A wire network of nine cells at flux 1/6 per square

· 1 2 · ·
· 3 2 4 5
6 6 2 7 5
6 6 8 9 ·

Equal digits mark the unit squares of one cell, and thin wires follow the cells' outlines. With f = 1/6 flux quanta per square, bound the lowest eigenvalue λ of (−i d/ds − a)², where a is the vector potential along a wire and junctions are Kirchhoff. In a superconductor, λ sets the Little–Parks shift of Tc.

Bounds are rounded outwards (lower ones down, upper ones up). Percentages come from the printed bounds.

From the picture's lower left corner, the junctions are at A(2, 4), B(1, 3), C(2, 3), D(3, 3), E(4, 3), F(1, 2), G(2, 2), H(3, 2), I(4, 2), J(2, 1), K(3, 1), L(4, 1), M(2, 0), N(3, 0). A ring of length P whose flux is δ from an integer costs at least (2πδ/P)². Share out each wire's kinetic energy among rings:

cells enclosed | wires | P | flux | level | share | share×level ≥
1 | AB AC BC | 4 | 1/6 | π²/144 | 1/3 | 0.0228
2 | AC AD CG DH GJ HK JK | 8 | 1/2 | π²/64 | 1/6 | 0.0257
3 | BC BF CG FG | 4 | 1/6 | π²/144 | 1/6 | 0.0114
5 | EI EL IL | 6 | 1/3 | π²/81 | 1/3 | 0.0406
6 | FG FM GJ JM | 8 | 2/3 | π²/144 | 1/2 | 0.0342
9 | KL KN LN | 4 | 1/6 | π²/144 | 1/2 | 0.0342
1, 3 | AB AC BF CG FG | 6 | 1/3 | π²/81 | 1/6 | 0.0203
4, 5 | DE DH EL HI IL | 8 | 1/2 | π²/64 | 1/3 | 0.0514
5, 7 | EI EL HI HK KL | 8 | 1/2 | π²/64 | 1/6 | 0.0257
8, 9 | JK JM KL LN MN | 6 | 1/3 | π²/81 | 1/6 | 0.0203
7, 8, 9 | HI HK IL JK JM LN MN | 8 | 1/2 | π²/64 | 1/6 | 0.0257
1, 2, 3, 6 | AB AD BF DH FM HK JK JM | 14 | 3/2 | π²/196 | 1/6 | 0.0083
2, 3, 6, 8 | AC AD BC BF DH FM HK KN MN | 14 | 3/2 | π²/196 | 1/3 | 0.0167
1, 2, 3, 4, 7 | AB AD BF DE EI FG GJ IL JK KL | 12 | 7/6 | π²/1296 | 1/6 | 0.0012
1, 2, 4, 5, 7, 9 | AB AD BC CG DE EL GJ JK KN LN | 16 | 3/2 | π²/256 | 1/6 | 0.0064

No wire's shares may exceed 1 in all, and each wire collects share×level from every ring through it. The phase θ is for later.

wire | cells beside it | ℓ | θ = 2πf∫x dy | share used | cost per probability
AB | 1 | 2 | −π/3 | 1 | 0.0228 + 0.0203 + 0.0083 + 0.0012 + 0.0064 = 0.0590
AC | 1, 2 | 1 | −2π/3 | 1 | 0.0228 + 0.0257 + 0.0203 + 0.0167 = 0.0855
AD | 2 | 2 | −π | 1 | 0.0257 + 0.0083 + 0.0167 + 0.0012 + 0.0064 = 0.0583
BC | 1, 3 | 1 | 0 | 1 | 0.0228 + 0.0114 + 0.0167 + 0.0064 = 0.0573
BF | 3 | 1 | −π/3 | 1 | 0.0114 + 0.0203 + 0.0083 + 0.0167 + 0.0012 = 0.0579
CG | 2, 3 | 1 | −2π/3 | 2/3 | 0.0257 + 0.0114 + 0.0203 + 0.0064 = 0.0638
DE | 4 | 1 | 0 | 2/3 | 0.0514 + 0.0012 + 0.0064 = 0.0590
DH | 2, 4 | 1 | −π | 1 | 0.0257 + 0.0514 + 0.0083 + 0.0167 = 0.1021
EI | 4, 5 | 1 | −4π/3 | 2/3 | 0.0406 + 0.0257 + 0.0012 = 0.0675
EL | 5 | 4 | −10π/3 | 1 | 0.0406 + 0.0514 + 0.0257 + 0.0064 = 0.1241
FG | 3, 6 | 1 | 0 | 1 | 0.0114 + 0.0342 + 0.0203 + 0.0012 = 0.0671
FM | 6 | 5 | 0 | 1 | 0.0342 + 0.0083 + 0.0167 = 0.0592
GJ | 2, 6 | 1 | −2π/3 | 1 | 0.0257 + 0.0342 + 0.0012 + 0.0064 = 0.0675
HI | 4, 7 | 1 | 0 | 2/3 | 0.0514 + 0.0257 + 0.0257 = 0.1028
HK | 2, 7 | 1 | −π | 1 | 0.0257 + 0.0257 + 0.0257 + 0.0083 + 0.0167 = 0.1021
IL | 5, 7 | 1 | −4π/3 | 1 | 0.0406 + 0.0514 + 0.0257 + 0.0012 = 0.1189
JK | 2, 8 | 1 | 0 | 1 | 0.0257 + 0.0203 + 0.0257 + 0.0083 + 0.0012 + 0.0064 = 0.0876
JM | 6, 8 | 1 | −2π/3 | 1 | 0.0342 + 0.0203 + 0.0257 + 0.0083 = 0.0885
KL | 7, 9 | 1 | 0 | 1 | 0.0342 + 0.0257 + 0.0203 + 0.0012 = 0.0814
KN | 8, 9 | 1 | −π | 1 | 0.0342 + 0.0167 + 0.0064 = 0.0573
LN | 9 | 2 | −4π/3 | 1 | 0.0342 + 0.0203 + 0.0257 + 0.0064 = 0.0866
MN | 8 | 1 | 0 | 2/3 | 0.0203 + 0.0257 + 0.0167 = 0.0627

The cheapest wire bounds the whole, so λ ≥ 0.0573, set by BC and KN. From above, London's trial state has constant modulus. If its phase winds (0, 1, 0, 0, 0, 1, 0, 0, 0) times around the cells, its loop currents 2πj obey Kirchhoff's equations, with lengths as resistances and winding − flux as the source:

4j₁ − j₂ − j₃ = −1/6
−j₁ + 8j₂ − j₃ − j₄ − j₆ − j₇ − j₈ = 1 − 1/2
−j₁ − j₂ + 4j₃ − j₆ = −1/6
−j₂ + 4j₄ − j₅ − j₇ = −1/6
−j₄ + 6j₅ − j₇ = −1/3
−j₂ − j₃ + 8j₆ − j₈ = 1 − 2/3
−j₂ − j₄ − j₅ + 4j₇ − j₉ = −1/6
−j₂ − j₆ + 4j₈ − j₉ = −1/6
−j₇ − j₈ + 4j₉ = −1/6

Thus j ≈ (−0.0433, 0.0298, −0.0362, −0.0788, −0.0844, 0.0353, −0.0941, −0.0445, −0.0763), and Σj×(right side) ≈ 0.1170. Times 4π², over the total length 32, this gives λ ≤ 0.1444. The windings (0, 1, 0, 0, 1, 1, 0, 0, 0) give the next-lowest value, 0.1729.

Solving on each wire gives an exact count. The levels below k² number Σ⌊kℓ/π⌋ plus the negative pivots of the Hermitian matrix with diagonal Σ cot kℓ and off-diagonals −Σexp(iθ)/sin kℓ.

Here every kℓ is below π, so only the pivots count.

k | pivots, A to N | count
0.3395 | 5.31, 6.42, 4.85, 6.14, 4.41, 3.50, 3.07, 6.35, 4.28, 5.39, 7.87, 4.04, 2.92, 0.0013 | 0
0.3396 | 5.31, 6.42, 4.84, 6.14, 4.41, 3.49, 3.07, 6.35, 4.27, 5.39, 7.87, 4.04, 2.91, −0.0076 | 1

The count gives 0.115260 ≤ λ ≤ 0.115329. The rings reach 50% of that upper bound, and London's exceeds it by 25%.

The three methods at this and other fields:

flux f | rings' bound, best shares | λ | London's bound | windings
1/20 | 0.0244 | 0.0400 to 0.0401 | 0.0415 | (0, 0, 0, 0, 0, 0, 0, 0, 0)
1/10 | 0.0493 | 0.100 to 0.101 | 0.113 | (0, 1, 0, 0, 0, 0, 0, 0, 0)
1/6 | 0.0601 | 0.115260 to 0.115329 | 0.145 | (0, 1, 0, 0, 0, 1, 0, 0, 0)
1/5 | 0.0322 | 0.114 to 0.115 | 0.161 | (0, 1, 0, 0, 1, 1, 0, 0, 0)
3/10 | 0.0654 | 0.182 to 0.183 | 0.330 | (0, 1, 0, 0, 1, 1, 0, 0, 1)
2/5 | 0.0510 | 0.202 to 0.203 | 0.382 | (0, 2, 0, 0, 1, 2, 0, 0, 1)
1/2 | 0.0787 | 0.176 to 0.177 | 0.389 | (0, 1, 1, 0, 1, 2, 1, 1, 0)